Delsarte–Yudin bounds for 21 particles on the sphere S⁷ with the harmonic contact repulsion max(0, 1 − r/1.7)²

N = 21 classical particles lie on the unit sphere in ℝ⁸, and r is the chord between two. The energy E sums max(0, 1 − r/1.7)² over all 210 pairs, and E₀ is its minimum. Particles may coincide.

Bounds, including those on the energy's second difference in N, are rounded outwards (lower ones down, upper ones up). Gaps and the slack on the trial come from the printed bounds.

Write max(0, 1 − r/1.7)² as f(t), with t = x·y = 1 − r²/2. The zonal polynomials of S⁷ are P₁ = t, P₂ = (8t² − 1)/7, P₃ = (10t³ − 3t)/7, P₄ = (40t⁴ − 20t² + 1)/21, P₅ = (56t⁵ − 40t³ + 5t)/21, … By the addition theorem, each structure factor S_k = 1 + (2/21) Σ_pairs P_k(t) is a sum of squares. For h = Σ c_k P_k,
E = 220.5 c₀ − 10.5 h(1) + Σ_pairs (f − h) + 10.5 Σ_(k≥1) c_k S_k,
so E₀ ≥ 220.5 c₀ − 10.5 h(1) if h ≤ f and c₁, c₂, … ≥ 0. Numerically f = 0.0572 + 0.182 P₁ + 0.218 P₂ + 0.124 P₃ + 0.0588 P₄ + 0.0572 P₅ + 0.0368 P₆ + 0.0216 P₇ + 0.0295 P₈ + 0.0181 P₉ + 0.00990 P₁₀ + 0.0194 P₁₁ + 0.0111 P₁₂ + 0.00440 P₁₃ + 0.0144 P₁₄ + … The negative P₁₉ term, −0.00075, rules out h = f.

Linear programs find h, and interval arithmetic proves h ≤ f. The dual optimum (uncertified) gives a particle w partners at each contact point t, and its first negative S_k shows the least degree worth trying next.
degree | t (w) with w ≥ 0.01 | f(t) | lower bound | next S_k ≤ −0.002 (k ≤ 14) | seconds
1 | −0.05 (20) | 0.022 | 4.57 | S₂ = −1.8 | 0.03
2 | −1 (1.6), 0.033 (18.4) | 0, 0.033 | 6.391 | S₃ = −0.86 | 0.05
3 | −0.858 (1.6), −0.186 (6.9), 0.142 (11.5) | 0, 0.009, 0.053 | 7.0024 | – | 0.05

The best of 300 descents has, numerically, 8 kinds of site, with t from −1 to 0.309. Its S_k start 0, 0.00053, 1.1×10⁻⁵, 2.3, 0.20, 1.7, 0.25, 1.7, 0.26, 1.8, 0.25, 1.7, 0.23, 1.8. Its verified energy gives 7.0024 ≤ E₀ ≤ 7.0267. Random positions average 12.002, so the correlation energy (the amount that the upper bound saves) is 4.975. Relative to the correlation energy, the gap is 49% at degree 1, 13% at 2 and 0.49% at 3.

A short certificate is exactly
h = 0.054623 + 0.1702 P₁ + 0.18485 P₂ + 0.07054 P₃,
with h ≤ f proved on 15 subintervals. It has h(1) = 0.480213 against f(1) = 1, so E₀ ≥ 7.0021. Its slack on the trial is 0.0246. From unrounded values, S₂ supplies 4.2% of that. The table shares out the rest, assigning the trial's pairs to the nearest local minimum of f − h.
t | P₁, P₂, P₃ | f | h | pairs | share of slack
−0.858 | −0.858, 0.698, −0.535 | 0 | −0.000007 | 13 | 43.6%
−0.186 | −0.186, −0.103, 0.071 | 0.008844 | 0.008842 | 88 | 11.3%
0.143 | 0.143, −0.119, −0.057 | 0.052846 | 0.052846 | 109 | 40.9%

The same h gives E₀ ≥ 0.0273115N² − 0.2401065N for every N.
N | lower | upper
19 | 5.2974 | 5.3176
20 | 6.1224 | 6.1411
21 | 7.0021 | 7.0267
22 | 7.9364 | 7.9636
23 | 8.9253 | 8.9523
With the best bounds for 21, this puts E₀(22) − 2E₀(21) + E₀(20) between 0.005 and 0.100.